Ising triangular tube, with J₁, J₂ and h

Each cell of an infinite triangular tube has spins a, b and c, each ±1. A prime marks a spin of the previous cell. The energy is the sum over cells of w = J₁(ab + bc + ac) + J₂(aa′ + bb′ + cc′) − h(a + b + c). Bound the least energy per cell, E₀, over all sequences, for (J₁, J₂, h) = (1, 2, 3), (3, 3, 8) and (1, 4, 17).

A sequence is a walk v → v′ on 8 states, the last cell, and w(x) is the cost of appending x. For any function u, u(v′) − u(v) telescopes, so E₀ ≥ min [w + u(v′) − u(v)] over all steps. Any cycle's mean cost is an upper bound, and the best u reaches the minimum mean cycle.

For (1, 2, 3), no step is cheaper than appending +++ to −−−, so E₀ ≥ 3 − 6 − 9 = −12. Let fₖ(v) = min [w + fₖ₋₁(v′)], with f₀ = 0, be the least cost of k steps from v.

v | w(+++) | w(++−) | w(+−+) | w(+−−) | w(−++) | w(−+−) | w(−−+) | w(−−−) | f₁ | f₂ | f₃ | f₄
+++ | 0 | −2 | −2 | 0 | −2 | 0 | 0 | 6 | −2 | −10 | −16 | −24
++− | −4 | 2 | −6 | 4 | −6 | 4 | −4 | 10 | −6 | −14 | −20 | −28
+−+ | −4 | −6 | 2 | 4 | −6 | −4 | 4 | 10 | −6 | −14 | −20 | −28
+−− | −8 | −2 | −2 | 8 | −10 | 0 | 0 | 14 | −10 | −16 | −24 | −30
−++ | −4 | −6 | −6 | −4 | 2 | 4 | 4 | 10 | −6 | −14 | −20 | −28
−+− | −8 | −2 | −10 | 0 | −2 | 8 | 0 | 14 | −10 | −16 | −24 | −30
−−+ | −8 | −10 | −2 | 0 | −2 | 0 | 8 | 14 | −10 | −16 | −24 | −30
−−− | −12 | −6 | −6 | 4 | −6 | 4 | 4 | 18 | −12 | −14 | −22 | −28

Cutting the walk into free pieces of k steps gives E₀ ≥ min fₖ/k = −12, −8, −8, −15/2. Karp's algorithm finds the cycle (++− −−+), which gives E₀ ≤ −7, leaving gaps of 20%, 4.0%, 4.0%, 2.0%. Gaps are relative to the full range of the energy per cell, from the minimum to the maximum mean cycle, 25. Take u = min [fₖ + 7k] over k = 0 to 4. Then no excess Δ = w + u(v′) − u(v) + 7 is negative:

v | u | Δ(+++) | Δ(++−) | Δ(+−+) | Δ(+−−) | Δ(−++) | Δ(−+−) | Δ(−−+) | Δ(−−−)
+++ | 0 | 7 | 5 | 5 | 4 | 5 | 4 | 4 | 8
++− | 0 | 3 | 9 | 1 | 8 | 1 | 8 | 0 | 12
+−+ | 0 | 3 | 1 | 9 | 8 | 1 | 0 | 8 | 12
+−− | −3 | 2 | 8 | 8 | 15 | 0 | 7 | 7 | 19
−++ | 0 | 3 | 1 | 1 | 0 | 9 | 8 | 8 | 12
−+− | −3 | 2 | 8 | 0 | 7 | 8 | 15 | 7 | 19
−−+ | −3 | 2 | 0 | 8 | 7 | 8 | 7 | 15 | 19
−−− | −5 | 0 | 6 | 6 | 13 | 6 | 13 | 13 | 25

Δ vanishes along −−+ → ++− → −−+, which repeats (++− −−+), so E₀ = −J₁ − 3J₂ = −7. The only other such cycles, (+−+ −+−) and (+−− −++), share no state with it or each other, so there is no residual entropy. Now vary h ≥ 0 alone. As E₀ is concave, certificates at the crossings and limits (not shown) prove the whole table.

a ground state | E₀ | range
(++− −−+) | −7 | 0 ≤ h ≤ 4
(++− +−+) | −3 − h | 4 ≤ h ≤ 6
(+++) | 9 − 3h | h ≥ 6

For (3, 3, 8), no step is cheaper than appending +++ to −−−, so E₀ ≥ 9 − 9 − 24 = −24.

v | w(+++) | w(++−) | w(+−+) | w(+−−) | w(−++) | w(−+−) | w(−−+) | w(−−−) | f₁ | f₂ | f₃ | f₄
+++ | −6 | −8 | −8 | 2 | −8 | 2 | 2 | 24 | −8 | −22 | −36 | −50
++− | −12 | −2 | −14 | 8 | −14 | 8 | −4 | 30 | −14 | −28 | −42 | −56
+−+ | −12 | −14 | −2 | 8 | −14 | −4 | 8 | 30 | −14 | −28 | −42 | −56
+−− | −18 | −8 | −8 | 14 | −20 | 2 | 2 | 36 | −20 | −34 | −48 | −62
−++ | −12 | −14 | −14 | −4 | −2 | 8 | 8 | 30 | −14 | −28 | −42 | −56
−+− | −18 | −8 | −20 | 2 | −8 | 14 | 2 | 36 | −20 | −34 | −48 | −62
−−+ | −18 | −20 | −8 | 2 | −8 | 2 | 14 | 36 | −20 | −34 | −48 | −62
−−− | −24 | −14 | −14 | 8 | −14 | 8 | 8 | 42 | −24 | −32 | −46 | −60

So E₀ ≥ min fₖ/k = −24, −17, −16, −31/2. Karp's algorithm finds the cycle (++− +−+), which gives E₀ ≤ −14, leaving gaps of 18%, 5.4%, 3.6%, 2.7%. Gaps are relative to the full range, 56. Take u = min [fₖ + 14k] over k = 0 to 4. Then no excess Δ = w + u(v′) − u(v) + 14 is negative:

v | u | Δ(+++) | Δ(++−) | Δ(+−+) | Δ(+−−) | Δ(−++) | Δ(−+−) | Δ(−−+) | Δ(−−−)
+++ | 0 | 8 | 6 | 6 | 10 | 6 | 10 | 10 | 28
++− | 0 | 2 | 12 | 0 | 16 | 0 | 16 | 4 | 34
+−+ | 0 | 2 | 0 | 12 | 16 | 0 | 4 | 16 | 34
+−− | −6 | 2 | 12 | 12 | 28 | 0 | 16 | 16 | 46
−++ | 0 | 2 | 0 | 0 | 4 | 12 | 16 | 16 | 34
−+− | −6 | 2 | 12 | 0 | 16 | 12 | 28 | 16 | 46
−−+ | −6 | 2 | 0 | 12 | 16 | 12 | 16 | 28 | 46
−−− | −10 | 0 | 10 | 10 | 26 | 10 | 26 | 26 | 56

Δ vanishes along +−+ → ++− → +−+, which repeats (++− +−+), so E₀ = −J₁ − J₂ − h = −14. Other cycles, such as (++− −++) and (+−+ −++), have no excess either. In all, 6 steps on 3 states lie on such cycles. The largest eigenvalue of their adjacency matrix is 2, whose logarithm, 0.693, is the residual entropy per cell. Now vary h ≥ 0 alone.

a ground state | E₀ | range
(++− −−+) | −12 | 0 ≤ h ≤ 6
(++− +−+) | −6 − h | 6 ≤ h ≤ 12
(+++) | 18 − 3h | h ≥ 12

For (1, 4, 17), no step is cheaper than appending +++ to −−−, so E₀ ≥ 3 − 12 − 51 = −60.

v | w(+++) | w(++−) | w(+−+) | w(+−−) | w(−++) | w(−+−) | w(−−+) | w(−−−) | f₁ | f₂ | f₃ | f₄
+++ | −36 | −14 | −14 | 12 | −14 | 12 | 12 | 42 | −36 | −72 | −108 | −144
++− | −44 | −6 | −22 | 20 | −22 | 20 | 4 | 50 | −44 | −80 | −116 | −152
+−+ | −44 | −22 | −6 | 20 | −22 | 4 | 20 | 50 | −44 | −80 | −116 | −152
+−− | −52 | −14 | −14 | 28 | −30 | 12 | 12 | 58 | −52 | −88 | −124 | −160
−++ | −44 | −22 | −22 | 4 | −6 | 20 | 20 | 50 | −44 | −80 | −116 | −152
−+− | −52 | −14 | −30 | 12 | −14 | 28 | 12 | 58 | −52 | −88 | −124 | −160
−−+ | −52 | −30 | −14 | 12 | −14 | 12 | 28 | 58 | −52 | −88 | −124 | −160
−−− | −60 | −22 | −22 | 20 | −22 | 20 | 20 | 66 | −60 | −96 | −132 | −168

So E₀ ≥ min fₖ/k = −60, −48, −44, −42. Karp's algorithm finds the cycle (+++), which gives E₀ ≤ −36, leaving gaps of 24%, 12%, 7.8%, 5.9%. Gaps are relative to the full range, 102. Take u = min [fₖ + 36k] over k = 0 to 4. Then no excess Δ = w + u(v′) − u(v) + 36 is negative:

v | u | Δ(+++) | Δ(++−) | Δ(+−+) | Δ(+−−) | Δ(−++) | Δ(−+−) | Δ(−−+) | Δ(−−−)
+++ | 0 | 0 | 14 | 14 | 32 | 14 | 32 | 32 | 54
++− | −8 | 0 | 30 | 14 | 48 | 14 | 48 | 32 | 70
+−+ | −8 | 0 | 14 | 30 | 48 | 14 | 32 | 48 | 70
+−− | −16 | 0 | 30 | 30 | 64 | 14 | 48 | 48 | 86
−++ | −8 | 0 | 14 | 14 | 32 | 30 | 48 | 48 | 70
−+− | −16 | 0 | 30 | 14 | 48 | 30 | 64 | 48 | 86
−−+ | −16 | 0 | 14 | 30 | 48 | 30 | 48 | 64 | 86
−−− | −24 | 0 | 30 | 30 | 64 | 30 | 64 | 64 | 102

Δ vanishes along +++ → +++, which repeats (+++), so E₀ = 3J₁ + 3J₂ − 3h = −36. No other cycle ties. A cheapest fault, …(+++) ++− +++ (+++)…, pays 14 on +++ → ++−. Now vary J₂ alone.

a ground state | E₀ | range
(+++) | 3J₂ − 48 | J₂ ≤ 15/2
(++− +−+) | −18 − J₂ | 15/2 ≤ J₂ ≤ 17/2
(++− −−+) | −1 − 3J₂ | J₂ ≥ 17/2